Solvable potentials from below for a Coulomb-plus-linear potential in three dimensions

(a) A particle in three dimensions has H = −∇² + V with V = r − 6/r (ħ²/2m = 1). E₀ < E₁ < … are its levels with angular momentum ℓ = 1. Bound the first levels from below, each by its own solvable potential, and enclose the spacing E₁ − E₀.
(b) As in (a), with V = r − 10/r.

Bounds are rounded outwards (lower ones down, upper ones up). Percentages and bounds on E₁ − E₀ come from the rounded numbers as printed.

(a) Writing ψ = rYf(r), with Y a spherical harmonic, makes f a radial function in 5 dimensions, with ∇²f = f″ + 4f′/r and weight r⁴.

By the min–max principle, V ≥ V₀ + C everywhere puts each level at least C above the matching level of V₀. The best V₀ can differ for each n.

Level n = 0. The Coulomb potential V₀ = −7/r has levels eₙ = −49/(4(n + 2)²). Since
  r(V − V₀ − 2) = r² − 2r + 1 = (r − 1)² ≥ 0
min–max gives E₀ ≥ −49/16 + 2 = −17/16.

Level n = 1. The Coulomb potential V₀ = −10/r has levels eₙ = −25/(n + 2)². Since
  r(V − V₀ − 4) = r² − 4r + 4 = (r − 2)² ≥ 0
min–max gives E₁ ≥ −25/9 + 4 = 11/9.

Level n = 2. The Coulomb potential V₀ = −12/r has levels eₙ = −36/(n + 2)². Since
  r(V − V₀ − 39/8) = r² − 39r/8 + 6 = (r − 39/16)² + 15/256 ≥ 0
min–max gives E₂ ≥ −9/4 + 39/8 = 21/8.

Upper bounds. The eigenvalues of H on any two-dimensional subspace, its Ritz values, lie above E₀ and E₁ in turn. Take φ = r^(2/3) e^(−2r) and the orthogonal χ = (r − 19/12)φ. Matrix elements are taken as (g, Hh) = ∫(g′h′ + Vgh). Averaging over the normalized φ², ⟨rⁿ⁺¹⟩/⟨rⁿ⟩ = (3n + 19)/12, so ⟨1/r²⟩ = 9/13, ⟨1/r⟩ = 3/4, ⟨r⟩ = 19/12, ⟨r²⟩ = 209/72 and ⟨r³⟩ = 5225/864. Then
  (φ, Hφ) = ⟨r + 4 − 26/(3r) + 4/(9r²)⟩ = 19/12 + 4 − 13/2 + 4/13 = −95/156
  (φ, Hχ) = ⟨r² + 29r/12 − 17 + 89/(6r) − 19/(27r²)⟩ = 209/72 + 551/144 − 17 + 89/8 − 19/39 = 229/624
  (χ, Hχ) = ⟨r³ + 5r²/6 − 3287r/144 + 559/12 − 5453/(216r) + 361/(324r²)⟩ = 5225/864 + 1045/432 − 62453/1728 + 559/12 − 5453/288 + 361/468 = 5581/7488
  ‖χ‖² = ⟨r² − 19r/6 + 361/144⟩ = 209/72 − 361/72 + 361/144 = 19/48
The Ritz values solve (E + 95/156)(E − 5581/2964) = 52441/154128, so E₀ ≤ 472/741 − √((1231/988)² + 52441/154128) < −0.73 and E₁ ≤ 472/741 + √((1231/988)² + 52441/154128) < 2.02.

So −1.07 ≤ E₀ ≤ −0.73 and 1.22 ≤ E₁ ≤ 2.02, which gives 1.95 ≤ E₁ − E₀ ≤ 3.09. Numerically (not certified) the levels are −0.797, 1.959 and 3.829, so the lower bounds −1.07, 1.22 and 2.62 miss by 9.9%, 27% and 44% of the first spacing.

(b) Level n = 0. The Coulomb potential V₀ = −32/(3r) has levels eₙ = −256/(9(n + 2)²). Since
  r(V − V₀ − 13/8) = r² − 13r/8 + 2/3 = (r − 13/16)² + 5/768 ≥ 0
min–max gives E₀ ≥ −64/9 + 13/8 = −395/72.

Level n = 1. The Coulomb potential V₀ = −12/r has levels eₙ = −36/(n + 2)². Since
  r(V − V₀ − 14/5) = r² − 14r/5 + 2 = (r − 7/5)² + 1/25 ≥ 0
min–max gives E₁ ≥ −4 + 14/5 = −6/5.

Level n = 2. The Coulomb potential V₀ = −16/r has levels eₙ = −64/(n + 2)². Since
  r(V − V₀ − 39/8) = r² − 39r/8 + 6 = (r − 39/16)² + 15/256 ≥ 0
min–max gives E₂ ≥ −4 + 39/8 = 7/8.

Upper bounds. Take φ = r^(1/3) e^(−7r/3) and the orthogonal χ = (r − 17/14)φ. Averaging over the normalized φ², ⟨rⁿ⁺¹⟩/⟨rⁿ⟩ = (3n + 17)/14, so ⟨1/r²⟩ = 14/11, ⟨1/r⟩ = 1, ⟨r⟩ = 17/14, ⟨r²⟩ = 85/49 and ⟨r³⟩ = 1955/686. Then
  (φ, Hφ) = ⟨r + 49/9 − 104/(9r) + 1/(9r²)⟩ = 17/14 + 49/9 − 104/9 + 14/99 = −2197/462
  (φ, Hχ) = ⟨r² + 533r/126 − 41/2 + 304/(21r) − 17/(126r²)⟩ = 85/49 + 9061/1764 − 41/2 + 304/21 − 17/99 = 1457/2156
  (χ, Hχ) = ⟨r³ + 190r²/63 − 49339r/1764 + 1219/28 − 7990/(441r) + 289/(1764r²)⟩ = 1955/686 + 16150/3087 − 838763/24696 + 1219/28 − 7990/441 + 289/1386 = −7719/30184
  ‖χ‖² = ⟨r² − 17r/7 + 289/196⟩ = 85/49 − 289/98 + 289/196 = 51/196
The Ritz values solve (E + 2197/462)(E + 2573/2618) = 2122849/1209516, so E₀ ≤ −11267/3927 − √((14815/7854)² + 2122849/1209516) < −5.17 and E₁ ≤ −11267/3927 + √((14815/7854)² + 2122849/1209516) < −0.56.

So −5.49 ≤ E₀ ≤ −5.17 and −1.20 ≤ E₁ ≤ −0.56, which gives 3.97 ≤ E₁ − E₀ ≤ 4.93. Numerically (not certified) the levels are −5.290, −0.597 and 1.941, so the lower bounds −5.49, −1.20 and 0.87 miss by 4.3%, 13% and 23% of the first spacing.